First hole band in a continuum model of twisted bilayer MoTe₂ at 4.5°, with a 5 meV bias

Take a moiré period of 4.5 nm and a mass of 0.6 mₑ, rounded so that a wave p = (h, j), in reciprocal vectors 60° apart, costs 165|p|² = 165(h² + hj + j²) meV. Summing over g = (1, 0), (−1, 1), (0, −1), and with illustrative couplings, one valley's holes see −30 Σ cos(g·r + 50°) + 2.5 in layer 1 and −30 Σ cos(g·r − 50°) − 2.5 in layer 2. Tunnelling out of layer 2 multiplies by −6 Σ exp(iq·r), over q = (−1/3, −1/3), (2/3, −1/3), (−1/3, 2/3). Bloch vector k has p = k + G + K in layer 1 and k + G − K in layer 2, with K = (1/3, 1/3). G is any reciprocal vector. With bands E₁(k) ≤ E₂(k) ≤ …, bound the first one's width W and the gap Δ = min E₂ − max E₁, and test whether the band is topological.

Bounds not marked as approximate are rounded outwards (lower ones down, upper ones up), scaled squared distances up and margins down. Percentages and bounds on W and Δ come from the printed numbers.

The potential is at least −60.4 and the tunnelling at most 18 in norm, so H ≥ 165|p|² − 78.4. Using that on the waves beyond a cutoff, in the Schur complement, gives a lower matrix to set against Ritz's. At Γ and ±K, combine each wave with its turns by 120°, which takes (1, 0) to (−1, 1), and by 240°, weighted by 1, ωᵐ and ω²ᵐ, with ω = exp(2πi/3). H conserves this rotation index m, and the waves with |p|² ≤ 1/3 give these small matrices:

k | m | layer: diagonal entry | size of coupling | lowest level ≤ | with more waves
Γ | 0 | 1: 55 + 2.5 − 30 cos 50° ≈ 38.22; 2: 55 − 2.5 − 30 cos 50° ≈ 33.22 | 12 | 23.5 | [19.0, 19.1]
Γ | 1 | 1: 55 + 2.5 − 30 cos 170° ≈ 87.04; 2: 55 − 2.5 − 30 cos 170° ≈ 82.04 | 6 | 78.1 | [68.7, 68.8]
Γ | 2 | 1: 55 + 2.5 − 30 cos 290° ≈ 47.24; 2: 55 − 2.5 − 30 cos 290° ≈ 42.24 | 6 | 38.3 | [36.8, 36.9]
K | 0 | 1: 55 + 2.5 − 30 cos 50° ≈ 38.22; 2: −2.5 | 6√3 | −4.9 | [−12.3, −12.2]
K | 1 | 1: 55 + 2.5 − 30 cos 290° ≈ 47.24 | – | 47.3 | [44.8, 44.9]
K | 2 | 1: 55 + 2.5 − 30 cos 170° ≈ 87.04 | – | 87.1 | [78.6, 78.7]
−K | 0 | 1: 2.5; 2: 55 − 2.5 − 30 cos 50° ≈ 33.22 | 6√3 | −0.6 | [−8.0, −7.9]
−K | 1 | 2: 55 − 2.5 − 30 cos 290° ≈ 42.24 | – | 42.3 | [39.9, 40.0]
−K | 2 | 2: 55 − 2.5 − 30 cos 170° ≈ 82.04 | – | 82.1 | [73.7, 73.8]

In the whole zone |k| ≤ 1/√3, and one lower matrix serves for all levels below 39 if the omitted waves lie higher:

waves | omitted waves at least | upper − lower for E₁ and E₂ at the corners
24 | 165(√(13/3) − 1/√3)² − 78.4 ≈ 295 | up to about 0.55
42 | 165(√(19/3) − 1/√3)² − 78.4 ≈ 542 | up to about 0.0075

The rotations and a mirror with complex conjugation leave 1/6 of the zone, a triangle with corners Γ = (0, 0), K′ = (2/3, −1/3) and K = (1/3, 1/3) (K′ is equivalent to −K). Cut it into cells, and let μ ≤ E₁ be the lower matrix's least eigenvalue. For any point c, μ − 165|k − c|² is concave in k, so its least value at the corners bounds the whole cell. With rounded entries, four triangles give E₁ ≥ −16.8:

corners | μ there | c | 165 × squared distance to c | least difference
Γ, (1/3, −1/6), (1/6, 1/6) | 19.0, 2.2, −1.1 | (0.23, 0.04) | 10.6, 5.3, 2.0 | −3.1
(1/6, 1/6), (1/3, −1/6), K | −1.1, 2.2, −12.3 | (0.33, 0.17) | 4.5, 18.6, 4.5 | −16.8
(1/3, −1/6), (1/2, 0), K | 2.2, −3.9, −12.3 | (0.33, 0.17) | 18.6, 4.8, 4.5 | −16.8
(1/3, −1/6), K′, (1/2, 0) | 2.2, −8.0, −3.9 | (0.61, −0.22) | 10.7, 1.6, 6.0 | −9.9

From above, freeze each cell's lowest state at its centre. Its energy is convex in k, so the corners prove E₁ ≤ 25.2:

corners | frozen state's energy there
Γ, (1/6, −1/12), (1/6, 1/6) | 25.2, 16.7, 5.3
(1/6, −1/12), (1/3, −1/6), (1/6, 1/6) | 14.7, 7.7, 8.9
(1/6, 1/6), (1/3, −1/6), K | −0.4, 21.0, −8.7
(1/3, −1/6), K′, K | 6.8, 4.9, 17.7

E₂ is bounded from below like E₁, after adding to the lower matrix a large multiple of the projector on the centre's lowest state, which has rank one. Conversely, E₁ ≤ −12.227 at K, E₁ ≥ 19.016 at Γ and E₂ ≤ 13.236 at about (0.512, −0.023), found by the bisection below, so Δ ≤ −5.780 and W ≥ 31.243. The slack is the distance to that, as a share of it. Now bisect the worst cell repeatedly, each half keeping its parent's bound if that is better. Here the corner values and distances aren't rounded.

triangles, at most | min E₁ ≥ | max E₁ ≤ | min E₂ ≥ | W ≤ | slack | time
4 | −16.6 | 25.2 | 8.7 | 41.8 | 34% | 84 ms
16 | −12.234 | 19.029 | 12.692 | 31.263 | 0.064% | 0.4 s
64 | −12.234 | 19.029 | 13.231 | 31.263 | 0.064% | 0.9 s

So 31.243 ≤ W ≤ 31.263 and −5.798 ≤ Δ ≤ −5.780 meV. The bands overlap in energy, so these bounds don't show that band 1 is separate, or decide its Chern number.

As the bias (half of which is added to layer 1, and half taken from the last layer) varies from its 5 meV, these are the lowest state's m and the least margin by which it lies below the next:

bias | Γ | K | −K
0 | 0, by 18 | 0, by 44 | 0, by 44
5 | 0, by 17 | 0, by 49 | 0, by 40
15 | 0, by 16 | 0, by 58 | 0, by 32
40 | 0, by 13 | 0, by 81 | 0, by 21
80 | 0, by 12 | 0, by 118 | 0, by 13